Gap of a frustration-free condensate with 6 modes

N bosons with annihilators a, b, c, d, e, f have the Hamiltonian H/N, where H = B₁†B₁ + B₂†B₂ + B₃†B₃ + B₄†B₄ + B₅†B₅ + B₆†B₆ + B₇†B₇ + B₈†B₈ + B₉†B₉ + B₁₀†B₁₀ and
B₁ = ac − 2b²
B₂ = ad − bc
B₃ = 2ae − bd
B₄ = af − be
B₅ = 2bd − c²
B₆ = 4be − cd
B₇ = 2bf − ce
B₈ = 2ce − d²
B₉ = cf − de
B₁₀ = df − 2e²
Bound the least nonzero level Δ as N → ∞.

All bounds are rounded outwards (lower ones down, upper ones up). The percentage width comes from the printed bounds.

H is a sum of positive terms hᵢⱼ, one for each pair of particles. On monomials in the creation operators it acts by differentiation, and is an integer matrix. It conserves n(b) + 2n(c) + 3n(d) + 4n(e) + 5n(f). Two particles: H = [[1,−4], [−2,8]] on ac,b²; H = [[1,−1], [−1,1]] on ad,bc; H = [[4,−2,0], [−2,5,−4], [0,−2,2]] on ae,bd,c²; H = [[1,−1,0], [−1,17,−4], [0,−4,1]] on af,be,cd; H = [[4,−2,0], [−2,5,−4], [0,−2,2]] on bf,ce,d²; H = [[1,−1], [−1,1]] on cf,de; H = [[1,−4], [−2,8]] on df,e²; and H = 0 on any other pair. So a pair term has norm 18.

Upper bounds. A condensate φ on which every B vanishes has zero energy. Move one boson to an eigenvector of the weighted sum of ∇B∇Bᵀ/|φ|². That state is an eigenstate of H/N up to an error of order 1/√N, so each nonzero eigenvalue x is at least Δ. For example, by amplitudes a:b:c:d:e:f,
1:0:0:0:0:0 has [[0,0,0,0,0,0], [0,0,0,0,0,0], [0,0,1,0,0,0], [0,0,0,1,0,0], [0,0,0,0,4,0], [0,0,0,0,0,1]], x²(x − 1)³(x − 4) = 0, so Δ ≤ 1.
0:0:0:0:0:1 has [[1,0,0,0,0,0], [0,4,0,0,0,0], [0,0,1,0,0,0], [0,0,0,1,0,0], [0,0,0,0,0,0], [0,0,0,0,0,0]], x²(x − 1)³(x − 4) = 0, so Δ ≤ 1.
1:1:2:2:1:1 has [[13,−17,0,0,3,1], [−17,61,−28,0,9,3], [0,−28,28,−14,0,0], [0,0,−14,28,−28,0], [3,9,0,−28,61,−17], [1,3,0,0,−17,13]]/12, x²(6x − 7)(x − 7)(18x² − 159x + 266) = 0, so Δ ≤ 7/6.
1:2:8:16:16:32 has [[2368,−1216,−24,−48,0,32], [−1216,9856,−2552,−360,0,240], [−24,−2552,2821,−1474,0,192], [−48,−360,−1474,2389,−2372,384], [0,0,0,−2372,4744,−1186], [32,240,192,384,−1186,337]]/1605, so Δ ≤ 1.328.

Lower bounds. H² sums products of pair terms that coincide (≥ 0), share one particle (T) or are disjoint (R ≥ 0). If T + tR ≥ κH for n particles and some fixed t, averaging over the n-subsets of N particles gives T + tR(n − 3)/(N − 3) ≥ κH(N − 2)/(n − 2). For large N the left side is at most H², so Δ ≥ κ/(n − 2). For n = 3, κ is the least generalized eigenvalue away from the zero mode. On the classes of connected states on which H acts, leaving out repeated spectra:
a²c,ab²: H = [[2,−4], [−4,8]], T = [[2,−4], [−4,8]], κ = 1
a²d,abc,b³: H = [[2,−1,0], [−2,2,−12], [0,−2,24]], T = [[2,−2,12], [−4,19,−204], [4,−34,384]], κ² − 17κ + 15 = 0, κ = (17 − √229)/2
a²e,abd,ac²,b²c: H = [[8,−2,0,0], [−4,6,−4,−2], [0,−2,4,−4], [0,−1,−4,10]], T = [[32,−10,0,4], [−20,15,−4,−12], [0,−2,10,−16], [4,−6,−16,42]], 6κ³ − 59κ² + 179κ − 159 = 0, κ = 1.575
a²f,abe,acd,b²d,bc²: H = [[2,−1,0,0,0], [−2,21,−4,−4,0], [0,−4,3,−4,−2], [0,−2,−2,18,−4], [0,0,−1,−4,4]], T = [[2,−5,0,4,0], [−10,141,−16,−104,16], [0,−16,7,−24,6], [4,−52,−12,210,−56], [0,8,3,−56,18]], 17κ⁴ − 333κ³ + 1669κ² − 2087κ + 686 = 0, κ = 0.5308
abf,ace,ad²,b²e,bcd,c³: H = [[5,−2,0,−2,0,0], [−2,10,−4,−4,−2,0], [0,−2,4,0,−1,0], [−1,−2,0,42,−4,0], [0,−2,−2,−8,7,−12], [0,0,0,0,−2,6]], T = [[9,−8,0,−50,8,0], [−8,58,−24,−152,4,0], [0,−12,10,16,−5,12], [−25,−76,16,1122,−120,48], [8,4,−10,−240,55,−72], [0,0,4,16,−12,24]], 45κ⁵ − 1717κ⁴ + 15277κ³ − 47675κ² + 42594κ + 1860 = 0, κ = −0.04170
acf,ade,b²f,bce,bd²,c²d: H = [[3,−1,−4,−1,0,0], [−1,6,0,−1,−4,0], [−2,0,16,−2,0,0], [−1,−1,−4,23,−4,−8], [0,−2,0,−2,12,−4], [0,0,0,−4,−4,4]], T = [[6,−6,−36,1,8,0], [−6,22,8,−18,−32,16], [−18,4,160,−58,0,16], [1,−18,−116,234,−76,−56], [4,−16,0,−38,90,−20], [0,8,16,−28,−20,18]], 92κ⁵ − 2614κ⁴ + 24742κ³ − 86671κ² + 65435κ + 67435 = 0, κ = −0.5547
That proves nothing.
For n = 4, t = 1, κ is the least generalized eigenvalue away from the zero mode. On the worst classes of connected states on which H acts, leaving out repeated spectra:
a³c,a²b²: H = [[3,−4], [−6,8]], T + R = [[6,−8], [−12,16]], κ = 2
a³d,a²bc,ab³: H = [[3,−1,0], [−3,3,−12], [0,−4,24]], T + R = [[6,−4,12], [−12,40,−216], [12,−72,408]], κ² − 19κ + 32 = 0, κ = (19 − √233)/2
a³f,a²be,a²cd,ab²d,abc²,b³c: H = [[3,−1,0,0,0,0], [−3,25,−4,−4,0,0], [0,−4,5,−4,−2,0], [0,−4,−4,19,−4,−3], [0,0,−2,−4,6,−12], [0,0,0,−1,−4,27]], T + R = [[6,−10,0,4,0,0], [−30,314,−32,−124,16,12], [0,−32,22,−36,−2,36], [12,−124,−36,264,−52,−84], [0,16,−2,−52,70,−276], [0,4,12,−28,−92,558]], 193κ⁵ − 9670κ⁴ + 166331κ³ − 1146406κ² + 2858624κ − 2236928 = 0, κ = 1.537
the 8 states connected to a²bf: κ = 1.618
the 9 states connected to a²cf: κ = 0.9646
the 11 states connected to a²df: κ = 0.8168
the 11 states connected to a²ef: κ = 0.2963
the 12 states connected to a²f²: κ = −0.07540
That proves nothing.

Lower bounds on Δ as n grows. Knabe's version uses only the n-particle gap ε and the pair term's norm, and the other columns are κ/(n − 2):
n | largest matrix | gap ε of H ≥ | Knabe (ε − 18)/(n − 2) | t = 0 | t = 1 | t = 100 | seconds
3 | 6 | 1.927 | none | fails (≈ −0.55) | fails (≈ −0.55) | fails (≈ −0.55) | 0.05
4 | 12 | 2.877 | none | fails (≈ −0.084) | fails (≈ −0.038) | 0.155 | 0.1
5 | 20 | 3.839 | none | 0.281 | 0.335 | 0.465 | 0.2
7 | 49 | 5.786 | none | 0.583 | 0.643 | 0.736 | 0.4
10 | 141 | 8.735 | none | 0.750 | 0.826 | 0.896 | 1

So 0.896 ≤ Δ ≤ 1, a width of 10% of the upper bound. A worst state (uncertified) at n = 10, t = 100 has mean composition 11:7:32:32:7:11%, against 0:0:0:0:0:100% for the nearest tied best condensate above.